Frustrating spins 2 on a strip of 3 edge-sharing triangles

All 5 sites have spin s = 2. H = Σ J Sᵢ·Sⱼ over 7 bonds:
J = 3 on 1–2, 4–5
J = 1 on 1–3, 3–5
J = x on 2–3, 2–4, 3–4
As x rises from 0, bound the first point x* at which the ground state's total spin changes.

Bounds are rounded outwards (lower ones down, upper ones up), and the intercepts and slopes of the states' lines are rounded up. Percentages come from the printed bounds.

Write H = A + xB. For x ≤ 0, Lieb–Mattis applies to the sublattices {1,5} and {2,3,4}, of spins 2×2 = 4 and 3×2 = 6, so S = 2. Let E be the lowest energy with S = 2, and F that of the other 10 sectors. Certified diagonalization (<0.1 s) gives, at x = 0:
S | multiplets | energy ≥ | slope ⟨B⟩ ≤
0 | 16 | −34.643 | −2.460
1 | 45 | −38.387 | 2.184
2 | 65 | −41.242 | 9.267
3 | 70 | −36.786 | 9.771
4 | 64 | −31.188 | 9.439
5 | 51 | −23.985 | 10.167
The 5 sectors left out have energy ≥ −15.736.

Split B into solvable pieces, with S(…) summing spins:
  0.5 S(2,3,4)² ≥ 0
Subtract the squares' s(s+1) terms, 1.5×6 = 9. So B ≥ −9. By Weyl, F ≥ −38.387 − 9x while E's state at x = 0 gives E ≤ −41.241 + 9.267x, so x* ≥ 2.854/18.267 ≥ 0.156.

E and F are concave, so they lie above their chords and below their states' lines ⟨A⟩ + x⟨B⟩. The spin holds while one of E's lines is under F's chords, and has changed once one of F's lines is under E's chords. A coarse scan first finds the spin changed at x = 0.5, so start there.
x = 0.5: E ≥ −37.639 with line −39.575 + 3.875x, and F ≥ −37.912 (S = 1) with line −37.665 − 0.491x.
  −39.575 + 3.875x minus F's chord is −1.188 at 0 and 0.2745 at 0.5, so x* ≥ 0.5×1.188/1.4625 ≥ 0.406.
  −37.665 − 0.491x minus E's chord is 3.577 at 0 and −0.2715 at 0.5, so x* ≤ 0.5×3.577/3.8485 ≤ 0.465.
x = 0.45: E ≥ −37.856 with line −40.01 + 4.788x, and F ≥ −37.896 (S = 1) with line −37.816 − 0.174x.
  −40.01 + 4.788x minus F's chord is −1.623 at 0 and 0.0406 at 0.45, so x* ≥ 0.45×1.623/1.6636 ≥ 0.4390.
  −37.816 − 0.174x minus E's chord is 3.426 at 0 and −0.0383 at 0.45, so x* ≤ 0.45×3.426/3.4643 ≤ 0.4451.
x = 0.442: E ≥ −37.8944 with line −40.0721 + 4.9272x, and F ≥ −37.8941 (S = 1) with line −37.8391 − 0.1242x.
  [0, 0.442] is safe: at worst, at 0.442, −37.8942 < −37.8941.
  −40.0721 + 4.9272x minus F's chord is −0.0001776 at 0.442 and 0.04114 at 0.45, so x* ≥ 0.442 + 0.008×0.0001776/0.0413176 ≥ 0.4420.
  −37.8391 − 0.1242x minus E's chord is 0.0004036 at 0.442 and −0.03899 at 0.45, so x* ≤ 0.442 + 0.008×0.0004036/0.0393936 ≤ 0.4421.

So 0.4420 ≤ x* ≤ 0.4421. The width is 0.023% of the lower end, and Weyl's bound reached 35% of that end. To first order in x, S = 1 would cross at (−38.387 + 41.242)/(9.267 − 2.184) ≈ 0.403. Classical spins start to cant near 0.250. Further diagonalization finds a ground state with S = 1 at x = 0.443, 0.5, 1, 1.5 and 2; S = 0 at x = 3, 5 and 10.